Three electrons in a row of four wells, in one dimension

Three electrons (ħ = m = 1) move in the continuum on the whole line, in the potential v(x) = −4 exp(−(x + 4)²) − 4 exp(−(x + 1)²) − 4 exp(−(x − 2)²) − 4 exp(−(x − 4)²). They have the softened Coulomb repulsion w(r) = 1/√(r² + 1). E is the lowest doublet, and E′ the lowest quartet.

Bounds, including those on v, orbital energies and Onsager's cost, are rounded outwards (lower ones down, upper ones up). Gaps and the percentage recovered come from the printed numbers.

Cutting the line at ±8 with Neumann conditions can only lower E, and v ≥ −0.001 outside. With one, two or three electrons out there, their repulsion dropped and the rest bounded as below, the energy is at least −5.944 − 0.001 = −5.945, −3.296 − 2 × 0.001 = −3.298 or −3 × 0.001 = −0.003. So a lower bound for |x| < 8 holds on the whole line, up to −5.945.

Inside the cuts, orbitals 1 to 5 have energies of at least −3.296, −2.822, −2.764, −2.708, −1.332. Dropping w gives E ≥ −2 × 3.296 − 2.822 = −9.414.

Onsager: w is positive definite, so the three electrons with countercharges 0.7, 0.4, 0.9 and 0.9 at −4, −1, 2 and 4 have energy ≥ 0, self-terms included. In place of their repulsion, v gains 0.7w(|x + 4|) + 0.4w(|x + 1|) + 0.9w(|x − 2|) + 0.9w(|x − 4|), at a cost of ½(3 + 0.7² + 0.4² + 0.9² + 0.9²)w(0) + 0.81w(2) + 0.64w(3) + 0.36w(5) + 0.63w(6) + 0.63w(8) ≤ 3.452. The new levels inside the cuts give E ≥ −2 × 1.830 − 1.776 − 3.452 = −8.888, recovering 52% of w's effect (about 1.02).

A preliminary trial state gives E ≤ −8.39. Bazley's inequality w ≥ P[P(w + c)⁻¹P]⁻¹P − c holds for any projection P and shift c > 0. If P keeps the orbital products with energy under the cutoff −8.39 + 3c, all others stay at or above −8.39, and a finite matrix gives the bound. Projected singly, the pairs in the orbitals (1,1,2), even or odd under exchange, would trade means for harmonic means:
pair | number | ⟨w⟩ | 1/⟨1/(w + 0.3)⟩ − 0.3
(1,1) even | 1 | 0.728 | 0.683
(1,2) odd | 1.5 | 0.227 − 0.005 ≈ 0.222 | 0.209
(1,2) even | 0.5 | 0.227 + 0.005 ≈ 0.232 | 0.212
First order is about −9.414 + 0.728 + 1.5 × 0.222 + 0.5 × 0.232 ≈ −8.237. The cutoff −7.49 keeps 22 doublets and gives −8.402. The best trial state's main configurations in the first eight orbitals have these uncertified weights.
orbitals | energy | in that matrix's lowest state | in the best trial state
(1,1,2) | −2 × 3.296 − 2.822 = −9.414 | 0.4969 | 0.4927
(1,1,3) | −2 × 3.296 − 2.764 = −9.356 | 0.4712 | 0.4716
(3,4,4) | −2.764 − 2 × 2.708 = −8.180 | 0.0086 | 0.0084
(2,4,4) | −2.822 − 2 × 2.708 = −8.238 | 0.0078 | 0.0075
(1,1,4) | −2 × 3.296 − 2.708 = −9.300 | 0.0071 | 0.0072
(2,3,4) | −2.822 − 2.764 − 2.708 = −8.294 | 0.0038 | 0.0037
(1,3,5) | −3.296 − 2.764 − 1.332 = −7.392 | left out | 0.0016
all others | – | 0.0046 | 0.0073

Rayleigh–Ritz with walls at ±8 gives upper bounds, and gaps are relative to w's effect, 1.02.
c | cutoff | Neumann states | lower | upper | gap | time
0.3 | −7.49 | 22 | −8.402 | −8.384 | 1.8% | 60 ms
0.7 | −6.29 | 64 | −8.3933 | −8.3911 | 0.22% | 70 ms
1.5 | −3.89 | 253 | −8.39203 | −8.39172 | 0.030% | 0.14 s
3 | 0.61 | 1093 | −8.391834 | −8.391805 | 0.0028% | 1.2 s
With fewer states, Neumann cuts at ±5 give −8.708 inside and −7.658 outside, and walls there give −8.135. Neumann cuts at ±6 give −8.397 inside and −6.021 outside, and walls there give −8.387. Altogether −8.391834 ≤ E ≤ −8.391805.

The same method encloses the other state.
state | bound without w (inside the cuts) | main orbitals and weight | lower | upper | minus E
lowest quartet | −8.882 | (1,2,3), 95% | −8.1522493 | −8.1522461 | [0.2395557, 0.2395879]

Other repulsions give:
w | E | E′ − E
0.1/√(r² + 1) | [−9.29699, −9.29697] | [0.49186, 0.49189]
0.25/√(r² + 1) | [−9.13586, −9.13582] | [0.44119, 0.44124]
0.5/√(r² + 1) | [−8.88065, −8.88058] | [0.36842, 0.36851]
1.5/√(r² + 1) | [−7.92399, −7.92386] | [0.12572, 0.12586]